Critical couplings of the tail 1/r⁶ + 2/r⁸ + 5/r¹⁰ outside a hard core, from Birman–Schwinger traces

In the continuum in three dimensions, H = −∇² − g v(r) (ħ = 1, mass ½), with v(r) = 1/r⁶ + 2/r⁸ + 5/r¹⁰ outside a hard core at r = 1, where the wavefunction vanishes. Bound states with ℓ = 3 appear at couplings g₁ < g₂ < …. Bound the first two from the sums Tₙ = Σⱼ gⱼ⁻ⁿ, then repeat for ℓ = 4 and for ℓ = 5.

Bounds are rounded outwards (lower ones down, upper ones up). Percentages come from the printed numbers.

At zero energy the decaying radial function is f/r⁴, with f″ − 6f′/r = −g v f and f(∞) = 1. It fits the core when the Jost function D(g) = f(1) vanishes. In f = Σ(−g)ⁿfₙ, with f₀ = 1, the step from v fₙ to fₙ₊₁ turns r^(−p) into r^(2−p)/((p − 2)(p + 5)). With D = Σ(−g)ⁿdₙ:

v f₀ = 1/r⁶ + 2/r⁸ + 5/r¹⁰
f₁ = 1/(44r⁴) + 1/(39r⁶) + 1/(24r⁸)
d₁ = 1/44 + 1/39 + 1/24 = 103/1144 ≈ 0.09003497
v f₁ = 1/(44r¹⁰) + 61/(858r¹²) + 709/(3432r¹⁴) + 11/(52r¹⁶) + 5/(24r¹⁸)
f₂ = 1/(5280r⁸) + 61/(145860r¹⁰) + 709/(782496r¹²) + 11/(15288r¹⁴) + 5/(8832r¹⁶)
d₂ = 1/5280 + 61/145860 + 709/782496 + 11/15288 + 5/8832 ≈ 0.002799320
d₃ ≈ 0.00004444355, d₄ ≈ 4.294625×10⁻⁷, d₅ ≈ 2.795731×10⁻⁹, d₆ ≈ 1.310487×10⁻¹¹

Decimals are shown rounded, and later steps use unrounded values. D is the determinant Π(1 − g/gⱼ) of a positive kernel, so T₁ = d₁, T₂ = d₁T₁ − 2d₂, and so on by Newton's identities:

T₂ = 10609/1308736 − 839339159/149918408640 ≈ 0.002507655
T₃ ≈ 0.00022577665 − 0.00025203667 + 0.00013333064 ≈ 0.0001070706
T₄ ≈ 9.640100×10⁻⁶ − 7.019729×10⁻⁶ + 4.001473×10⁻⁶ − 1.717850×10⁻⁶ ≈ 4.903994×10⁻⁶
T₅ ≈ 2.285671×10⁻⁷, T₆ ≈ 1.070592×10⁻⁸

Positivity means Tₙ^(−1/n) < g₁ < Tₙ₋₁/Tₙ. By Bonferroni's inequalities, the first zero of D cut off at order n is a lower bound for odd n and an upper one for even n. A validated node count gives 21.30417 < g₁ < 21.30418, and brackets give each printed bound's relative error, from the middle of that interval.

n | Tₙ^(−1/n) | Tₙ₋₁/Tₙ | zero at order n
1 | 11.1 (48%) | none | 11.1 (48%)
2 | 19.9 (6.6%) | 36.0 (69%) | none
3 | 21.05 (1.2%) | 23.5 (10%) | 18.8 (12%)
4 | 21.250 (0.25%) | 21.84 (2.5%) | 22.12 (3.8%)
5 | 21.291 (0.062%) | 21.46 (0.73%) | 21.239 (0.31%)
6 | 21.3008 (0.016%) | 21.350 (0.22%) | 21.3093 (0.024%)

Four traces also define a 2×2 Ritz problem, (T₁ − gT₂)(T₃ − gT₄) = (T₂ − gT₃)², or g² − 207.6231g + 4021.758 = 0. Its roots G₁ ≈ 21.6223 and G₂ ≈ 186.001 give g₁ ≤ 21.63, 1.6 times closer than T₃/T₄, and g₂ ≤ 187. Taking G₂⁻⁴ ≈ 8.355×10⁻¹⁰ out of T₄ raises that trace's bound from 21.25017 to g₁ ≥ 21.25108, which removes 1.7% of its error. Taking G₁⁻² ≈ 0.0021389 out of T₂ gives g₂ ≥ 52.0, which is 24% below the node count's g₂ ≈ 68.118.

For ℓ = 4, the divisor is (p − 2)(p + 7):
v f₀ = 1/r⁶ + 2/r⁸ + 5/r¹⁰
f₁ = 1/(52r⁴) + 1/(45r⁶) + 5/(136r⁸)
d₁ = 1/52 + 1/45 + 5/136 = 6223/79560 ≈ 0.07821770
v f₁ = 1/(52r¹⁰) + 71/(1170r¹²) + 14111/(79560r¹⁴) + 113/(612r¹⁶) + 25/(136r¹⁸)
f₂ = 1/(7072r⁸) + 71/(222300r¹⁰) + 14111/(20049120r¹²) + 113/(197064r¹⁴) + 1/(2176r¹⁶)
d₂ = 1/7072 + 71/222300 + 14111/20049120 + 113/197064 + 1/2176 ≈ 0.002197589
d₃ ≈ 0.00003220741, d₄ ≈ 2.911937×10⁻⁷
T₂ = 38725729/6329793600 − 55011713/12516379200 ≈ 0.001722830
T₃ ≈ 0.00013475582 − 0.00017189035 + 0.00009662223 ≈ 0.00005948770
T₄ ≈ 4.6529910×10⁻⁶ − 3.7860728×10⁻⁶ + 2.5191894×10⁻⁶ − 1.1647748×10⁻⁶ ≈ 2.221333×10⁻⁶
Then g² − 247.2661g + 5846.248 = 0, so 25.904 ≤ g₁ ≤ 26.48 and, from T₂, 58.0 ≤ g₂ ≤ 221.

For ℓ = 5, the divisor is (p − 2)(p + 9):
v f₀ = 1/r⁶ + 2/r⁸ + 5/r¹⁰
f₁ = 1/(60r⁴) + 1/(51r⁶) + 5/(152r⁸)
d₁ = 1/60 + 1/51 + 5/152 = 2681/38760 ≈ 0.06916925
v f₁ = 1/(60r¹⁰) + 9/(170r¹²) + 1205/(7752r¹⁴) + 635/(3876r¹⁶) + 25/(152r¹⁸)
f₂ = 1/(9120r⁸) + 3/(11900r¹⁰) + 1205/(2139552r¹²) + 127/(271320r¹⁴) + 25/(65664r¹⁶)
d₂ = 1/9120 + 3/11900 + 1205/2139552 + 127/271320 + 25/65664 ≈ 0.001773760
d₃ ≈ 0.00002415813, d₄ ≈ 2.053711×10⁻⁷
T₂ = 7187761/1502337600 − 7969609/2246529600 ≈ 0.001236865
T₃ ≈ 0.00008555299 − 0.00012268965 + 0.00007247438 ≈ 0.00003533772
T₄ ≈ 2.444283×10⁻⁶ − 2.193901×10⁻⁶ + 1.670999×10⁻⁶ − 8.214842×10⁻⁷ ≈ 1.099897×10⁻⁶
Then g² − 289.8822g + 8188.865 = 0, so 30.88 ≤ g₁ ≤ 31.72 and, from T₂, 64.1 ≤ g₂ ≤ 259.

In these two cases node counts give g₁ ≈ 25.991 and 31.014, and g₂ ≈ 77.324 and 86.830, so g₂/g₁ goes from 3.20 to 2.98 and 2.80. Bargmann's 1/T₁ now falls short of g₁ by 51% and 53%, and T₂^(−1/2) by 7.3% and 8.3%. Since 31.72 < 52.0, the first ℓ = 5 level binds before the second ℓ = 3 level.